Raising a lower bound one Pauli string at a time: the out-of-plane π electrons of malononitrile with its C3–C4–N5 angle at 160°

Malononitrile (C₃H₂N₂, SMILES N#CCC#N, with its heavy atoms numbered from the left), with its C3–C4–N5 angle set to 160°. Bond lengths in Å: N1–C2, C4–N5 1.14. We keep 4 electrons in 4 delocalized RHF/6-31G* orbitals, named by their main parts, and freeze the other 30. Filled in the mean field: 1 = p(N1) + p(C2) + p(C4) + p(N5), 2 = p(N1) + p(C2) − p(C4) − p(N5). Empty: 3 = p(N1) − p(C2) + p(C4) − p(N5), 4 = p(N1) − p(C2) − p(C4) + p(N5).

We keep only the states in which each of the orbital pairs (1, 3) and (2, 4) holds one up and one down electron. Each electron is then a qubit, which is 0 in the first orbital of its pair and 1 in the second. Qubits 1 and 2 are the pairs' up electrons, and 3 and 4 their down electrons. Leaving out states can only raise the energy, so a lower bound for these qubits is not one for the whole active space. In Pauli strings, with rounded coefficients in millihartree and without its constant or any very small terms, H is defined as the average of this sum and its image under the exchange of qubits 1 ↔ 3 and 2 ↔ 4:
12 X1 − 436 Z1 − 9 X2 − 472 Z2 − 83 X1X2 − 70 Y1Y2 + 2 Z1X2 − 97 Z1Z2 + 81 X1X3 − 23 X1Z3 + 23 Z1Z3 + 96 X1X4 + 12 X1Z4 − 13 Z1X4 − 29 Z1Z4 + 79 X2X4 + 20 X2Z4 + 23 Z2Z4

E₀ is the lowest eigenvalue of this H. Its energy is linear in the moments, the expectation values of Pauli strings. As H is real, we can take the state to be real, so that strings with an odd number of Y's have moment zero. We also average the state over the exchange, so that a string and its image have the same moment. Minimizing ⟨H⟩ over all values of the moments that meet a chosen set of necessary conditions is a semidefinite program, and gives a lower bound (the moment or sum-of-squares hierarchy, or bootstrap).

The conditions that we impose are:
- Box bounds: every moment is within ±1.
- The square O†O has ⟨O†O⟩ ≥ 0 for every real combination O of the operators in a chosen basis, so that their moment matrix ⟨A†B⟩ is positive semidefinite. The basis can hold 1 and any string, times i if it has an odd number of Y's. Products follow from X² = Y² = Z² = 1, XY = iZ, YZ = iX and ZX = iY. A moment enters the program when it first appears in H or in a condition, so a larger basis can bring new unknowns. So we test a candidate on the known part of its matrix, leaving out the operators whose products with it are new moments.

This H is small enough to diagonalize, so we do that first. To make a trial state, we take the main kets of the exact lowest state, and optimize and round their amplitudes. This trial state, which we don't normalize, gives an upper bound. Its kets give the qubits in order, with Z = 1 on 0 and Z = −1 on 1.
ψ = 200|0000⟩ − 16|1010⟩ − 15|0101⟩ − 13|0110⟩ − 13|1001⟩ + 5|1100⟩ + 5|0011⟩ + 2|1111⟩
Its energy is U ≈ −1007.041, and its correlation energy, counted from its first ket, is 19.0. By the gap we mean U minus the lower bound, and by a gain or loss a rise or fall of the lower bound. We also use E₀ to judge our progress and decide when to stop.

We start with these operators in the basis:
Basis: 1, X1, iY1, Z1, X2, iY2, Z2, X3, iY3, Z3, X4, iY4, Z4
The bound is then −1014.93.

At each step we look for single operators or small groups that would rule out the current minimizer, and shortlist them, mainly by cheap estimates that use ψ. We try each candidate by solving again, and keep the one that raises the bound most per operator. Those that we show or work through are picked afterwards: the winner, and a sample that favours large gains and violations. Choices are made before rounding, and ties or very near ties are broken arbitrarily. Gains, losses and computed bounds follow from the rounded gaps, so a very small gain or loss shows as zero. Moments, matrix entries, weights and other diagnostics are each rounded from unrounded values, so they can disagree in the last digits, or show as zero when small. Numbers are computed in floating point unless they are called proved. Proved bounds are rounded outwards, and the windows between them come from the printed numbers, as do percentages. By the minimizer we mean the optimal moments, taken near their analytic centre if they aren't unique.

The dual solution is a certificate: it writes ⟨H⟩ as the bound plus nonnegative terms, such as weighted squares. A term's slack is its value in ψ, so the slacks add up to the gap and show where the bound, or ψ, falls short. In a tight certificate, an operator's square can therefore have a large weight only if the operator nearly annihilates ψ. A certificate's split into squares isn't unique, so squares that we quote in different places can come from different splits.

Step 1. The gap is 7.89. We try 51 candidates, and show 11.
Terms with most slack, taking at most one from each block: the square of Z2 + Z4 − 0.99 Z1 − 0.99 Z3 + … with weight 18 has 3.4.
(a) The minimizer has ⟨Z1Z2⟩ = 1.000 (0.96 in ψ) and ⟨X2X4⟩ = −0.23 (−0.15 in ψ; coefficient 79 in ⟨H⟩, counting every term with this moment). For O = X4 + iZ3Y4 + 0.2 X2,
⟨O†O⟩ = 2.04 − 2⟨Z1Z2⟩ + 0.4⟨X2X4⟩ = 2.040 − 2.000 − 0.092 = −0.052, against 0.058 in ψ.
Adding iZ3Y4 would bring in the new moments ⟨Z1Y2Y3⟩ and ⟨Z1Y2Y4⟩. It gains 4.35.
(b) The minimizer has ⟨X1X3⟩ = −0.25 (−0.16 in ψ; coefficient 81 in ⟨H⟩). For O = X1 + iY1Z2 + 0.2 X3,
⟨O†O⟩ = 2.04 − 2⟨Z1Z2⟩ + 0.4⟨X1X3⟩ = 2.040 − 2.000 − 0.100 = −0.060, against 0.054 in ψ.
Adding iY1Z2 would bring in the new moments ⟨Y1Z2Y3⟩ and ⟨Y1Z2Y4⟩. It gains 4.36.
Gains from other candidates: X1Z2 → 4.01; Z1X3 → 2.19; Z1Z3 → 1.25; Z2Z3 → 1.31; iX3Y4 and iY3X4 → 5.71; X3Z4 → 4.01; iY3Z4 → 4.36; iZ1Z2Y3 → 2.31; X1X3X4 and iY1Z2X3X4 → 2.58.
We keep iY1Z2. The new certificate has iY1Z2 in the square of X1 + 0.83 iY1 + 0.2 X3 + 0.15 iY1Z2 + …, with weight 231.

Step 2. The gap is 3.53. We try 50 candidates, and show 8.
Terms with most slack: the square of X1 + 0.82 iY1 − 0.76 Z1 − 0.75 Z3 + … with weight 18 has 1.8.
The minimizer has ⟨Z1Z3⟩ = 0.874 (0.98 in ψ), ⟨Z1⟩ = 0.968, ⟨X1X3⟩ = −0.21 and ⟨Y1Y3⟩ = 0.19. For O = Z1 + Z3 + 0.4 iY1X3 − 1.8,
⟨O†O⟩ = 5.4 + 2⟨Z1Z3⟩ + 0.8⟨X1X3⟩ − 7.2⟨Z1⟩ − 0.8⟨Y1Y3⟩ = 5.400 + 1.748 − 0.168 − 6.970 − 0.152 = −0.142, against 0.069 in ψ.
Adding iY1X3 would bring in the new moments ⟨X1Y2Y3⟩ and ⟨Y1Y2X3⟩. It gains 1.52.
Gains from other candidates: iZ1Y3 → 1.26; Z1Z3 → 0.78; iX1Y4 → 0.20; Z2X3 → 0.48; iX2Y4 → 1.33; Z2Z4 → 0.74; Y2Y3Z4 → 0.13.
We keep iY1X3.

Step 3. The gap is 2.010. We try 50 candidates, and show 6.
The minimizer has ⟨Z2Z4⟩ = 0.890 (0.98 in ψ), ⟨Z2⟩ = 0.972, ⟨X2X4⟩ = −0.19 and ⟨Y2Y4⟩ = 0.18. For O = iY2 + 0.5 X2 − 0.5 iY2Z4 + 0.2 X4,
⟨O†O⟩ = 1.54 − 2⟨Z2⟩ + 0.5⟨Z2Z4⟩ + 0.2⟨X2X4⟩ − 0.2⟨Y2Y4⟩ = 1.540 − 1.944 + 0.445 − 0.038 − 0.036 = −0.033, against 0.013 in ψ.
Adding iY2Z4 would bring in the new moments ⟨Y1Y2Z4⟩ and ⟨Y1Y2X3Z4⟩. It gains 1.220.
Gains from other candidates: X1Z3 → 0.241; Z2Z3 → 0.124; X2Z4 → 1.196; iY2X4 → 1.047; Z2Z4 → 0.712.
We keep iY2Z4. The new certificate has iY2Z4 in the square of X4 + 0.94 iY4 + 0.24 iY2 − 0.17 iY2Z4 + …, with weight 234.

Step 4. The gap is 0.790. We try 51 candidates, and show 11.
The minimizer has ⟨X1X2⟩ = 0.0760 (0.069 in ψ; coefficient −83 in ⟨H⟩), ⟨Y1Y2⟩ = −0.0335 and ⟨Z1Z2⟩ = 0.9615. For O = X1 − X2 + iY1Z2 − iZ1Y2,
⟨O†O⟩ = 4 − 4⟨X1X2⟩ − 4⟨Z1Z2⟩ − 4⟨Y1Y2⟩ = 4.0000 − 0.3040 − 3.8460 + 0.1340 = −0.0160, against 0.0025 in ψ.
Adding iZ1Y2 would bring in the new moments ⟨Z1Y2Y3⟩ and ⟨Z1Y2Y4⟩. It gains 0.203.
Gains from other candidates: Z1X3 and X3Z4 → 0.358; Z1X3, X3Z4 and Z3X4 → 0.497; Z1Z3 → 0.006; iY1X4 → 0.179; iY1Z4 → 0.114; X2Z4 → 0.044; iY2X4 → 0.024; iX1Z2Y4 → 0.090; X2Y3Y4 → 0.037; Y1Z2X3Y4 → 0.078.
We keep iZ1Y2. To see why iZ1Y2 and X2 go together, note that iZ1Y2|0000⟩ = −X2|0000⟩. So this ket of ψ is annihilated by iZ1Y2 + X2. Its square averages to 0.080 in ψ, against 1.0 for iZ1Y2 alone. The new certificate has iZ1Y2 in the square of X1 + 0.64 iY1 − 0.62 X2 − 0.38 iZ1Y2 + …, with weight 54, and its cross terms with iZ1Y2 supply −41 of the coefficient −70 of ⟨Y1Y2⟩ in ⟨H⟩.

In tables, O combines the new operators, and perhaps some already in the basis, so that its square has a negative average at the minimizer.

Step 5. The gap is 0.587. We try 50 candidates, and show 8.
Terms with most slack: the square of Z1 − 0.87 X1 − 0.67 iY1 − 0.93 + … with weight 21 has 0.34.
add | O | ⟨O†O⟩ | in ψ | gain
Z1Z3 | Z1 − 0.9 Z1Z3 + 0.87 Z3 + 0.3 iY1X3 − 0.9 | −0.025 | 0.0028 | 0.215
iX1Y4 | Z1 + 0.7 Z3 − 0.5 Z2 + 0.3 iY1X3 + 0.12 iX1Y4 − 1.2 | −0.0053 | 0.011 | 0.137
Y1Y4 | Z1 + 0.7 Z3 − 0.5 Z2 + 0.3 iY1X3 + 0.1 Y1Y4 − 1.2 | −0.0048 | 0.011 | 0.121
iY1Z4 | X1 + 0.66 iY1 + 0.33 iY1Z4 + 0.17 X3 − 0.1 iY4 + 0.06 iY2 | −0.0026 | 0.0022 | 0.095
Y2Y4 | Z1 − 0.9 Z4 − 0.8 Z2 + 0.8 Z3 + 0.3 iY1X3 − 0.3 Y2Y4 | −0.035 | 0.0058 | 0.377
iZ1X2Y4 | Z2 − 0.8 Z3 − 0.2 Z1 − 0.16 iY1X3 + 0.15 iZ1X2Y4 | −0.0059 | 0.0067 | 0.134
Y1X2Y3Z4 | iZ1Y2 − iY2Z4 + 0.16 X4 − 0.16 Y1X2Y3Z4 + 0.06 X1 | −0.0070 | 0.0055 | 0.144
Z1Y2Z3Y4 | Z1 − 0.9 Z4 − 0.8 Z2 + 0.8 Z3 + 0.3 iY1X3 − 0.3 Z1Y2Z3Y4 | −0.035 | 0.0058 | 0.350
We keep Y2Y4.

Step 6. The gap is 0.210. We try 50 candidates, and show 9.
Terms with most slack: the square of X1 + 0.93 iY1 − 0.65 iY4 − 0.54 X4 + … with weight 131 has 0.13.
add | O | ⟨O†O⟩ | in ψ | gain
Z1X2 | iY1 + 0.96 X1 − 0.41 Z1X2 − 0.34 iZ1Y2 − 0.12 iY3 − 0.07 iY4 | −0.00042 | 0.00030 | 0.057
iY1Z3 | X3 + 0.98 iY3 − 0.16 iY1Z3 + 0.13 X2 − 0.06 X4 | −0.00033 | 0.00024 | 0.093
iZ1Y3 | X1 + 0.98 iY1 − 0.16 iZ1Y3 + 0.13 X4 − 0.06 X2 | −0.00033 | 0.00024 | 0.099
Z1Z3 | Z1 − 0.9 Z1Z3 + 0.8 Z3 + 0.3 iY1X3 − 0.9 | −0.013 | 0.0014 | 0.025
Z1X4, iZ1Y4 | X4 − 0.93 Z1X4 + 0.9 iY4 − 0.88 iZ1Y4 + 0.24 X1 | −0.0079 | 0.0021 | 0.101
Z2X3 | X3 + 0.85 iY3 − 0.17 Z2X3 − 0.15 iY1 − 0.14 iY2 + 0.07 iY4 | −0.00065 | 0.00065 | 0.033
iZ2Y3 | (no short one found with round coefficients and a sizeable violation) | – | – | 0.109
iX1Z2Y4 | Z1 + 0.29 Z3 + 0.22 iY1X3 − 0.16 Z2 + 0.12 iX1Z2Y4 − 1.1 | −0.00058 | 0.0018 | 0.021
iX1Y3X4 | iY1 + 0.98 X1 − 0.18 iY3 − 0.12 iY4 + 0.08 iY2Z4 − 0.024 iX1Y3X4 | −0.00035 | 0.00036 | 0.055
We keep iZ2Y3.

With 6 operators added, the bound is −1007.142 and the gap is 0.101. We stop here, because little is left to gain in this way.

Putting every allowed operator into the basis would leave a gap of 0.070.

To see which of the first 5 choices still matter, we take each out of the final basis in turn:
operators | gain when added | loss if removed now
iY1Z2 | 4.36 | 0.245
iY1X3 | 1.52 | 1.462
iY2Z4 | 1.220 | 0.198
iZ1Y2 | 0.203 | 0.576
Y2Y4 | 0.377 | 0.308

The sum-of-squares certificate for the conditions that we chose, rounded to rational numbers and verified in exact arithmetic, proves E₀ ≥ −1007.142. These are some of its main squares:
weight | operator | slack
275 | iY2 + 0.59 X2 + 0.42 iY1Z2 − 0.34 iZ1Y2 + … | 0.026
103 | X3 + 0.86 iY3 + 0.39 X1 + 0.31 iY1 + … | 0.029
55 | X1 − 0.63 X2 + 0.52 iY1Z2 + 0.42 iY1 + … | 0.018
42 | X4 + 0.93 iY4 + 0.59 X2 − 0.49 iY1Z2 + … | 0.014
16 | Z1 − 0.81 Z4 + 0.61 Z3 − 0.53 Z2 + … | 0.013
Note that iY2|0000⟩ = −X2|0000⟩. So this ket of ψ is annihilated by iY2 + X2. Its square averages to 0.041 in ψ, against 1.0 for iY2 alone.
Note that X3|0000⟩ = −iY3|0000⟩. So this ket of ψ is annihilated by X3 + iY3. Its square averages to 0.044 in ψ, against 1.0 for X3 alone.
Note that X1|0000⟩ = −iY1Z2|0000⟩. So this ket of ψ is annihilated by X1 + iY1Z2. Its square averages to 0.080 in ψ, against 1.0 for X1 alone.

With the trial state, we have proved −1007.142 ≤ E₀ ≤ −1007.040, a window of 0.102, or 0.54% of ψ's correlation energy. Our earlier diagonalization gave E₀ ≈ −1007.111, so the lower bound is off by 0.031 and the upper by 0.071.